The best order of 6 unequal line charges in a linear harmonic trap

6 classical particles move on the x axis: 5 of kind A (charge q = 1, trap energy 0.5x²) and 1 of kind B (charge q = 4, trap energy 0.5x²). A pair at distance r adds −qq′ ln r. Find the order in the ground state, and enclose its energy E₀.

Bounds, including the cost of other orders, are rounded outwards (lower ones down, upper ones up), and the closest rival's energy down and its slack up. Percentages come from the printed bounds.

Clusters first. Write each trap energy as kx²/2. The k total 6, so Lagrange's identity bounds the trap energy below by Σ_pairs kk′r²/12, and each pair can be minimized alone.
pair | number | energy | best r | minimum
AA | 10 | (1/12)r² − ln r | 2.449 | −0.3959
AB | 5 | (1/12)r² − 4 ln r | 4.899 | −4.3561
So E₀ ≥ −25.74. The sum of a triple's three such pair energies has the minimum (certified as below) AAA −0.841 (×10), AAB −8.762 (×10). Each pair lies in 4 triples, and dividing the total by 4 gives E₀ ≥ −24.01. The 15 clusters of 4, divided by 6, give −22.95. The 6 clusters of 5, divided by 4, give −22.21.

In a fixed order each pair energy is convex in x′ − x, so it lies above its tangent at trial positions, a constant force qq′/r. The particles then decouple. With G the net force on one from the others, minimizing kx²/2 − Gx gives E ≥ E_trial − Σ (kx − G)²/(2k) for that whole order. Take AAAAAB at −2.7, −1.7, −0.8, 0.1, 1, 4.2. For each later particle, a row gives the distance, the pair energy and the force on that particle.
A₁ | 1, 0, 1 | 1.9, −0.6419, 0.526 | 2.8, −1.0296, 0.357 | 3.7, −1.3083, 0.27 | 6.9, −7.7261, 0.58
A₂ | 0.9, 0.1054, 1.111 | 1.8, −0.5878, 0.556 | 2.7, −0.9933, 0.37 | 5.9, −7.0998, 0.678
A₃ | 0.9, 0.1054, 1.111 | 1.8, −0.5878, 0.556 | 5, −6.4378, 0.8
A₄ | 0.9, 0.1054, 1.111 | 4.1, −5.6439, 0.976
A₅ | 3.2, −4.6526, 1.25
particle | G | kx | slack
A₁ | −2.733 | −2.7 | 0.000545
A₂ | −1.715 | −1.7 | 0.000113
A₃ | −0.83 | −0.8 | 0.000450
A₄ | −0.063 | 0.1 | 0.0133
A₅ | 1.057 | 1 | 0.00162
B₆ | 4.284 | 4.2 | 0.00353
The rows' pair energies sum to −10.7059 − 8.5755 − 6.9202 − 5.5385 − 4.6526, and the trap adds 14.7350. The minimum for AAAAAB is therefore in [−21.678, −21.657].

trial for AAAAAB | lower | upper | gap/(Σ_pairs qq′)
equal spacing 1.4 from −3.5, matched to the equilibrium | −31 | −17 | 47%
equilibrium rounded to 0.1 | −21.678 | −21.657 | 0.070%
equilibrium rounded to 0.01 | −21.66432 | −21.66405 | 0.00090%
equilibrium rounded to 0.001 | −21.6641126 | −21.6641092 | 1.1×10⁻⁵%
Here Σ_pairs qq′ = 30. Measured from the final upper bound, the cluster bounds leave 14%, 7.8%, 4.3% and 1.8%.

The closest rival, AAAABA, taken at −2.9, −1.9, −1, −0.1, 2.1, 3.6, has the unbalanced forces 0.063, 0.052, 0.019, 0.035, 0.142, −0.11, so it can't go below its energy less its slack, −14.544 − 0.021 = −14.565. Certifying all 3 orders (up to reflection) at their equilibria, in interval arithmetic, took under 0.01 s.
rank | order | spacings | E, at least
1 | AAAAAB | 1.00, 0.89, 0.88, 0.95, 3.23 | −21.6641099
2 | AAAABA | 0.99, 0.89, 0.90, 2.21, 1.45 | −14.56
3 | AAABAA | 0.98, 0.90, 1.79, 1.57, 0.96 | −11.71
The first equilibrium's energy is at most −21.6641098. So −21.6641099 ≤ E₀ ≤ −21.6641098, and the ground state is AAAAAB. Any inequivalent order costs at least 7.1 more, about 24% of Σ_pairs qq′.